Delsarte–Yudin and Cohn–Woo three-point bounds for 17 axes on ℝP⁴ with the frame potential (1 − r²)⁶

N = 17 undirected axes in ℝ⁵ act as classical particles. Two at an angle θ have the distance r = sin θ. The energy E sums (1 − r²)⁶ over all 136 pairs, and E₀ is its minimum.

Bounds are rounded outwards (lower ones down, upper ones up). The percentages that pairs and triples leave or close come from the printed bounds.

With t = cos²θ, a pair has f(t) = t⁶. The zonal polynomials of ℝP⁴ are P₁ = (5t − 1)/4, P₂ = (21t² − 14t + 1)/8, P₃ = (429t³ − 495t² + 135t − 5)/64, P₄ = (2431t⁴ − 4004t³ + 2002t² − 308t + 7)/128, … By the addition theorem, each structure factor S_k = 1 + (2/17) Σ_pairs P_k(t) is a sum of squares. For h = Σ c_k P_k,
E = 144.5 c₀ − 8.5 h(1) + Σ_pairs (f − h) + 8.5 Σ_(k≥1) c_k S_k,
so E₀ ≥ 144.5 c₀ − 8.5 h(1) if h ≤ f and c₁, c₂, … ≥ 0.

Where should h touch f? The uniform moments are ⟨t^j⟩ = 1/5, 3/35, 1/21, … If S₁ to S_m vanished, a particle's 16 partners would have Σ t^j = 17⟨t^j⟩ − 1 = 12/5, 16/35, −4/21, … up to j = m. Rule m, the Gauss or Radau quadrature for these sums, puts w partners at each root t of a polynomial. As f's derivatives are nonnegative, its Hermite interpolant there is an h ≤ f. Each has c_k ≥ 0, and proves E₀ ≥ 8.5 Σ w f. The last column is the rule's own 1 + Σ w P_(m+1)(t), which no real configuration can make negative. All entries are calculated from the unrounded t and w.
m | polynomial | t (w) | f(t) | lower bound | S_(m+1)
1 | 20t − 3 | 3/20 (16) | 1.139×10⁻⁵ | 0.00154 | −0.26
2 | t(21t − 4) | 0 (3.4), 4/21 (12.6) | 0, 4.776×10⁻⁵ | 0.00511 | 1.9
At m = 3, 21t² + 56t − 9 has a root outside (0, 1). Rule 2 has S₄ = 0.84, S₅ = 0.59, S₆ = 1.6, S₇ = 0.62, S₈ = 1.1, and nothing negative up to k = 14, so by duality those degrees add nothing.

For an explicit h of degree 2, round the nodes to 0, 0.2, 0.2 (doubled where h is tangent). Calculated unrounded and shown to 7 decimals, f's divided differences are
order 0: 0, 0.000064, 0.000064
order 1: 0.00032, 0.00192
order 2: 0.008
h = 0.00032t + 0.008t(t − 0.2)
= −0.00128t + 0.008t²
= 0.0004297 + 0.0032427 P₁ + 0.0030476 P₂.
Here f − h = t(t − 0.2)² f⁽³⁾(ξ)/6 ≥ 0, h(1) = 0.00672 and E₀ ≥ 0.0049.

Could real particles follow rule 2? Call its shells A, B. The polynomials ℓ_a = Σ ℓ_ak P_k that are 1 on shell a and 0 on the others are −0.05 − 4.2 P₁, 1.05 + 4.2 P₁. Sums of their products would be uniform averages, so a pair in shell c, at t, would carry 17 Σ ℓ_ak ℓ_bk P_k(t)/n_k − ℓ_a(1)δ_bc − ℓ_b(1)δ_ac triangles with the other sides a and b, where n_k = 1, 14 counts harmonics. The table uses the unrounded t and ℓ.
ab on c | Gram determinant (best signs) | count
AA on A | 1 | 3.188
AB on A | 0.81 | −0.788
BB on A | 0.619 | 13.388
AA on B | 0.81 | −0.213
AB on B | 0.619 | 3.613
BB on B | 0.595 | 7.988
The count is negative for AB on A and AA on B.

For three distinct particles x, y, z let u = x·y, v = x·z, p = y·z − uv and q = (1 − u²)(1 − v²). The zonal polynomials of the azimuths about x become Q₀ = 1, Q₁ = p, Q₂ = (4p² − q)/3, Q₃ = 2p³ − pq, Q₄ = (16p⁴ − 12p²q + q²)/5, Q₅ = (16p⁵ − 16p³q + 3pq²)/3, … Averaged over triples, for i, j of the parity of k, M_k[i, j] = 15⟨u^i v^j Q_k⟩ + ⟨u^(i+j) (1 − u²)^k⟩ is positive semidefinite, by the same addition theorem, and the Gram determinant requires q ≥ p². A semidefinite program adds this up to total degree D, and interval arithmetic verifies its bound (D = 24 lost precision and is left out).
D | moments | nearest shells t (w) with w > 0.06, uncertified | lower bound | seconds
8 | 14 | 0 (2.9), 0.04 (0.8), 0.19 (12.3) | 0.00542 | 0.1
12 | 33 | 0.002 (3.7), 0.19 (12.3) | 0.00569 | 0.4
16 | 63 | 0.02 (4.1), 0.2 (11.9) | 0.00587 | 2.8
20 | 107 | 0.02 (4.1), 0.2 (11.9) | no gain | 8.8

The best of 1000 numerical descents has, numerically, 4 kinds of site (8 + 6 + 2 + 1). Its pairs lie at t = 0 (×6), 0.00013 (×12), 0.06336 (×16), 0.08039 (×12), 0.18113 (×48), 0.18743 (×3), 0.20917 (×12), 0.22607 (×1), 0.24157 (×8), 0.24441 (×12), 0.26226 (×2), 0.26714 (×4), where f = 0, <10⁻¹², 6×10⁻⁸, 2.699×10⁻⁷, 3.531×10⁻⁵, 4.336×10⁻⁵, 8.376×10⁻⁵, 0.0001335, 0.0001987, 0.0002132, 0.0003254, 0.0003634 (at the unrounded t). Its verified energy gives 0.00587 ≤ E₀ ≤ 0.00923. Pairs alone leave 45% of the upper bound. Triples close 7.5% of that at D = 8, 14.1% at D = 12, 18.4% at D = 16 and 18.4% at D = 20, leaving 36%.

At D = 12 the gain over pairs (uncertified) falls to 64% without M₀, under 1% without M₁, 19% without M₂ and under 1% without M₃. It stays above 95% without any one of q ≥ p², M₄ and M₅. These tests don't cover the other constraints. At D = 20, S₁ to S₄ are 0.0034, 0.0049, 1.9, 0.81 in the relaxed optimum and 0.0046, 0.030, 1.8, 0.79 in the trial. On the trial, the certificate's slack comes from penalized triangles (37%), M₆ (25%), M₃ (20%) and smaller terms (18%). No pair's slack can exceed the gap, so interval bounds on it show that a ground state has every r ≥ 0.37.